Moment hierarchy for the spin-5/2 Heisenberg model on a modulated square lattice, J = (1, −1, −0.2, 0.3)

Spins 5/2 sit on an infinite square lattice with a periodic pattern of couplings. Its 2D cell has eight sites (A1 to A4, B1 to B4), and B3(1,0) is B3 shifted by (1,0) cells. Each cell's 16 bonds form four symmetry classes:
class 1, J₁ = 1: A1–B1, A2–B2, A3–B4, A4–B3 (making dimers)
class 2, J₂ = −1: B1–B3(1,0), B1–B4(1,−1), B2–B3, B2–B4(0,−1) (making squares)
class 3, J₃ = −0.2: A1–B2, A2–B1, A3–B3, A4–B4 (making dimers)
class 4, J₄ = 0.3: A1–A3(1,0), A1–A4, A2–A3(1,−1), A2–A4(0,−1) (making squares)
H = Σ J Sᵢ·Sⱼ counts each bond once, with ħ = 1. Bound the ground-state energy per site, e.

Bounds and proved ranges are rounded outwards (lower ends down, upper ends up), and a tiny safety margin can shift even round values. Gaps and percentages come from the printed numbers.

Let c₁, c₂, c₃, c₄ be the means of ⟨S·S⟩ over each class. Then e = 0.5 c₁ − 0.5 c₂ − 0.1 c₃ + 0.15 c₄. Squares give a first bound. Their four-spin terms cancel by S×S = iS, and an unbonded pair is given its extreme S·S.
Let S be A1's spin, and L₁ the spin of B1, L₃ the spin of B2 and L₄ the sum over A3(1,0), A4. For U = −6.1 S − 2.5 L₁ − 1.4 L₄ + iS×(L₁ + 0.6 L₄) and V = 15.3 + S·(L₁ + 0.6 L₄),
  0 ≤ U†·U + V² = 559.6775 + 67.3 S·L₁ + 40.72 S·L₄ + 15L₁² + 17.5 L₁·L₄ + 5.11 L₄².
On average S·L₁ = c₁, S·L₄ = 2c₄, L₁² = 8.75, L₁·L₄ ≤ 12.5 and L₄² ≤ 30, so 67.3 c₁ + 81.44 c₄ ≥ −1062.9775.
Multiplying by 0.001842 gives e ≥ −1.95801 + R, with the remainder R = 0.37604 c₁ − 0.5 c₂ − 0.1 c₃ − 0.00002 c₄ (rounded away from zero). Since c₁ ≥ −35/4, c₂ ≤ 25/4, c₃ ≤ 25/4 and c₄ ≤ 25/4, R ≥ −7.04048. So e ≥ −8.9985.

Any state bounds e from above. These repeat a unit along the given cell vectors, perhaps with commuting or disjoint gates on top, so that interval arithmetic can evaluate them on the infinite lattice.
optimized unit | repeated by | e ≤
16 unentangled spins | (1,1) (1,−1) | −7.8125 + 10⁻⁶
16 spins with 32 commuting gates exp(−iθSᶻSᶻ), one a bond, in local axes | (1,1) (1,−1) | −8.1103
two 6-site and one 4-site cluster | (1,1) (1,−1) | −8.1131
two 6-site and one 4-site cluster joined by seven 2-site gates | (1,1) (1,−1) | −8.1335

The matrix ⟨P†Q⟩ over any list of operators is positive semidefinite in every state. A ground state averaged over symmetries keeps its energy, so entries can be equated under translations and 4 point operations, and many vanish or coincide by spin symmetries and time reversal. Optimizing over the remaining entries, or moments, is a semidefinite program, whose dual certificate is verified in interval arithmetic. Lists are centred on A1 and B1, with 1 included, and reach is the sum of an operator's sites' distances from the centre, in bonds. For example, with A1, B1, B2 as sites 0 to 2, the matrix's real part, summed over components, includes
P \ Q | S₀ | S₁ | S₂ | iS₀×S₁ | iS₀×S₂
S₀ | 35/4 | c₁ | c₃ | −c₁ | −c₃
S₁ | c₁ | 35/4 | ⟨S₁·S₂⟩ | c₁ | 0
S₂ | c₃ | ⟨S₁·S₂⟩ | 35/4 | 0 | c₃
iS₀×S₁ | −c₁ | c₁ | 0 | 1225/16 − c₁ − ⟨(S₀·S₁)²⟩ | (35/4)⟨S₁·S₂⟩ − Re⟨(S₀·S₁)(S₀·S₂)⟩
iS₀×S₂ | −c₃ | 0 | c₃ | (35/4)⟨S₁·S₂⟩ − Re⟨(S₀·S₁)(S₀·S₂)⟩ | 1225/16 − c₃ − ⟨(S₀·S₂)²⟩

rung | operators added (how many at each centre) | moments | e ≥ | relative gap to −8.1335 | uncertified c₁, c₂, c₃, c₄ | seconds
1 | Sᵢ to reach 1 (5+5) | 14 | −10.9376 | 34% | −8.75, 8.75, 8.75, −8.75 | <0.1
2 | Sᵢ to reach 3 (25+25) | 96 | −10.9376 | 34% | −8.75, 8.75, 8.75, −8.75 | <0.1
3 | Sᵢ·Sⱼ on bonds to reach 3 (16+16) | 198 | −10.9376 | 34% | −8.75, 8.75, 8.75, −8.75 | <0.1
4 | Sᵢ×Sⱼ on bonds to reach 3 (16+16) | 362 | −8.2901 | 1.9% | −7.43, 6.05, 5.94, −6.37 | 0.1
5 | rank-2 SᵢSⱼ on bonds to reach 3 (16+16) | 362 | −8.2901 | 1.9% | −7.43, 6.05, 5.94, −6.37 | 0.1
6 | products of spins two steps apart to reach 2 (42+42) | 1050 | −8.2493 | 1.4% | −7.36, 6.04, 5.94, −6.35 | 0.7
7 | three-spin products to reach 2 (24+24) | 1266 | −8.2423 | 1.3% | −7.34, 6.05, 5.95, −6.35 | 1
8 | Sᵢ to reach 6 (85+85); Sᵢ×Sⱼ on bonds to reach 5 (36+36) | 4440 | −8.2148 | 1.0% | −7.31, 6.04, 5.90, −6.32 | 24
Rank 2 is the symmetric traceless part of the tensor product, and pairs two steps apart get all three products. Three-spin products live on connected triples, as Sᵢ(Sⱼ·Sₖ) and Sᵢ·(Sⱼ×Sₖ). The levels of a bond require −c₂ ≥ −6.25, but rungs 1, 2 and 3 have −8.75, −8.75 and −8.75. Rung 4 has −6.05. Here and below, a list inherits the bound of any list that it contains, where that is higher than its own solve gave.

Starting from rung 7's −8.2423, each group of operators is either dropped or extended by one shell, and the extensions' gains were used to choose rung 8:
operators | e ≥ if dropped | next reach (how many) | moments | e ≥ if extended
Sᵢ | −8.3111 | 4 (41+41) | 1910 | −8.2303
Sᵢ·Sⱼ on bonds | −8.2481 | 5 (36+36) | 1644 | −8.2417
Sᵢ×Sⱼ on bonds | −8.2922 | 5 (36+36) | 2022 | −8.2316
rank-2 SᵢSⱼ on bonds | −8.2423 | 5 (36+36) | 2400 | −8.2423
products of spins two steps apart | −8.2631 | not run | – | –
three-spin products | −8.2493 | 3 (72+72) | 2760 | −8.2386
Dropping Sᵢ costs most, 0.0688 or 63% of that rung's gap. Of the extensions that were run, that of Sᵢ gains most, 0.012 or 11% of that rung's gap.

Rung 8 raises the −8.9985 worked out above to −8.2148, with a separate certificate that isn't printed. So −8.2148 ≤ e ≤ −8.1335, which is 0.3210 to 0.4023 below the unentangled state's −7.8125. Quantum Monte Carlo on 800 sites at temperature 1/20 gives an uncertified −8.1896 ± 0.0023, 31% of the way from the lower bound to the upper. Minimizing and maximizing a mean under rung 7 and e ≤ −8.1335 bounds it too.
symmetry-averaged mean | rung 8, uncertified | best trial state | proved range
c₁ | −7.309 | −7.211 | −7.766 to −6.782
c₂ | 6.043 | 6.008 | 5.616 to 6.237
c₃ | 5.903 | 5.927 | not run
c₄ | −6.321 | −6.210 | −6.914 to −5.388
S·S on A1–A2 (2 steps) | −5.947 | not run | −7.015 to −4.425
S·S on A1–B3 (2 steps) | 5.953 | not run | 5.249 to 6.235
S·S on A1–A3 (3 steps) | 5.734 | not run | ≥ 4.053
S·S on A1–A4(1,0) (3 steps) | 5.954 | not run | not run
S·S on A1–A1(1,0) (4 steps) | −5.774 | not run | not run

At other values of J₂, rung 7 and a state with commuting gates, its repeating unit and angles chosen afresh for each row, give these bounds, beside the rung's uncertified means:
J₂ | e ≥ | e ≤ | relative gap | c₁ | c₂ | c₃ | c₄ | S·S on A1–A2
−1.75 | −10.5311 | −10.3901 | 1.4% | −7.18 | 6.14 | 6.03 | −6.43 | −6.03
−1.5 | −9.7644 | −9.6265 | 1.4% | −7.22 | 6.12 | 6.01 | −6.41 | −6.02
−1.25 | −9.0011 | −8.8662 | 1.5% | −7.28 | 6.09 | 5.98 | −6.39 | −6.00
−0.75 | −7.4905 | −7.3601 | 1.8% | −7.43 | 5.98 | 5.90 | −6.31 | −5.93
−0.5 | −6.7494 | −6.6180 | 2.0% | −7.53 | 5.87 | 5.82 | −6.22 | −5.86
0 | −5.3508 | −5.1730 | 3.4% | −7.91 | 5.01 | 5.42 | −5.70 | −5.43